Temple's bound with a proved gap for a 16-site piece of the square lattice in the Hubbard model

The sites, with one orbital each, lie on a square grid:

 1   2   3   4   5
 6   7       8   9
10  11  12  13  14
        15
        16

The 20 nearest-neighbour bonds are 1–2–3–4–5, 6–7, 8–9, 10–11–12–13–14, 15–16, 1–6, 2–7, 4–8, 5–9, 6–10, 7–11, 8–13, 9–14 and 12–15. The Hamiltonian is H = −t Σ hᵢⱼ + U Σ nᵢ↑nᵢ↓, where hᵢⱼ = Σσ (c†ᵢσ cⱼσ + h.c.) hops along a bond. Here t = 1 and U = 4, so energies are in units of t.

With three electrons and total spin 1/2, this finite lattice model has 1,360 multiplets, with energies E₀ ≤ E₁ ≤ …. We bound E₀ from both sides, using only products of the Hamiltonian with vectors.

Bounds are rounded outwards: lower ones (including Temple's ρ) down, and upper ones (the mean energies) up. Differences and percentages come from the printed numbers.

Temple's inequality says that a state with mean energy m and variance σ² gives E₀ ≥ m − σ²/(ρ − m), provided that m < ρ ≤ E₁. It follows from ⟨(H − E₀)(H − ρ)⟩ ≥ 0. A Ritz value for E₁ is an upper bound, so it can't serve as ρ. But the repulsion is positive, so no level Eⱼ falls as U grows, and at U = 0 all are known. The one-electron levels are ±2.6716, ±2.4142, ±1.8973, ±1.2841, ±1, ±0.7834, ±0.4142 and 0 (twice). Listing their occupations from the lowest up, the free doublets begin:

level | occupations | energy
E₀ | 21 | −7.7574
E₁ | 12 | −7.5000
E₂ | 201 | −7.2405
E₃–E₄ | 111 | −6.9831
E₅ | 021 | −6.7257

The free E₁ gives ρ = −7.501, but at U = 4 the best trial state has m = −7.4186942, which is above it. So start from E₂ ≥ −7.241 and raise U in steps, with the start and the steps planned from the numerical low spectrum up to the final U. Eⱼ ≥ x means that at most j levels lie below x, so finding i of them in a window under x leaves at most j − i below the window, there and at all larger U. Residuals verify each value to 10⁻⁴ (<0.01 s in all, without the planning).

U | known | eigenvalues found below that | conclusion
2.1 | E₂ ≥ −7.241 | −7.2479 | E₁ ≥ −7.248

So ρ = −7.248 is valid at U = 4. The trial states are Lanczos vectors grown from the free ground doublet, which has Σ⟨nᵢ↑nᵢ↓⟩ = 2×0.0045 + 2×0.0103 + 0.0018 + 2×0.0156 + 2×0.0231 + 2×0.0052 + 2×0.0140 + 0.0053 + 0.0002 + 0.000004 ≈ 0.1527, and so m ≈ −7.7574 + 4×0.1527. The tridiagonal matrix begins with −7.15, 1.76, −1.09, −2.07, −1.35 on its diagonal and 1.44, 2.67, 2.65, 2.40 beside it. Lehmann's bound is Temple's for the vector of the same Krylov space that makes it highest. Widths are shares of the 0.272 that m gains in all.

Lanczos steps | m ≥ E₀ | σ² | ρ − m | Temple | width | Lehmann | width
0 | −7.147 | 2.07 | −0.101 | no bound | – | no bound | –
1 | −7.373 | 0.172 | 0.125 | −8.75 | 506% | −8.66 | 473%
2 | −7.404 | 0.0387 | 0.156 | −7.66 | 94% | −7.61 | 76%
3 | −7.4138 | 0.0132 | 0.1658 | −7.494 | 29% | −7.470 | 21%
4 | −7.416 | 0.00662 | 0.168 | −7.456 | 15% | −7.440 | 8.8%
6 | −7.4182 | 0.00118 | 0.1702 | −7.4252 | 2.6% | −7.4221 | 1.4%
8 | −7.41858 | 0.000286 | 0.17058 | −7.4203 | 0.63% | −7.41940 | 0.30%
10 | −7.41867 | 0.000094 | 0.17067 | −7.41923 | 0.21% | −7.41891 | 0.088%
12 | −7.4186942 | 0.0000138 | 0.1706942 | −7.418776 | 0.030% | −7.418739 | 0.016%

Taking E₀ ≈ −7.4186942, after two steps the upper bound is off by 0.015 and Temple's by 0.24. The inequality allows the admixed states to sit at ρ, 0.171 above E₀, while their typical excitation energy σ²/(m − E₀) is 0.0387/0.015 ≈ 2.6. The numerical E₁ ≈ −7.133 in place of ρ would narrow Temple's last bracket by a factor of 1.67. Temple's last bound is −7.418776, and Lehmann's best gives −7.418739 ≤ E₀ ≤ −7.4186942. This doublet is nondegenerate, with the next at least 0.1706942 higher.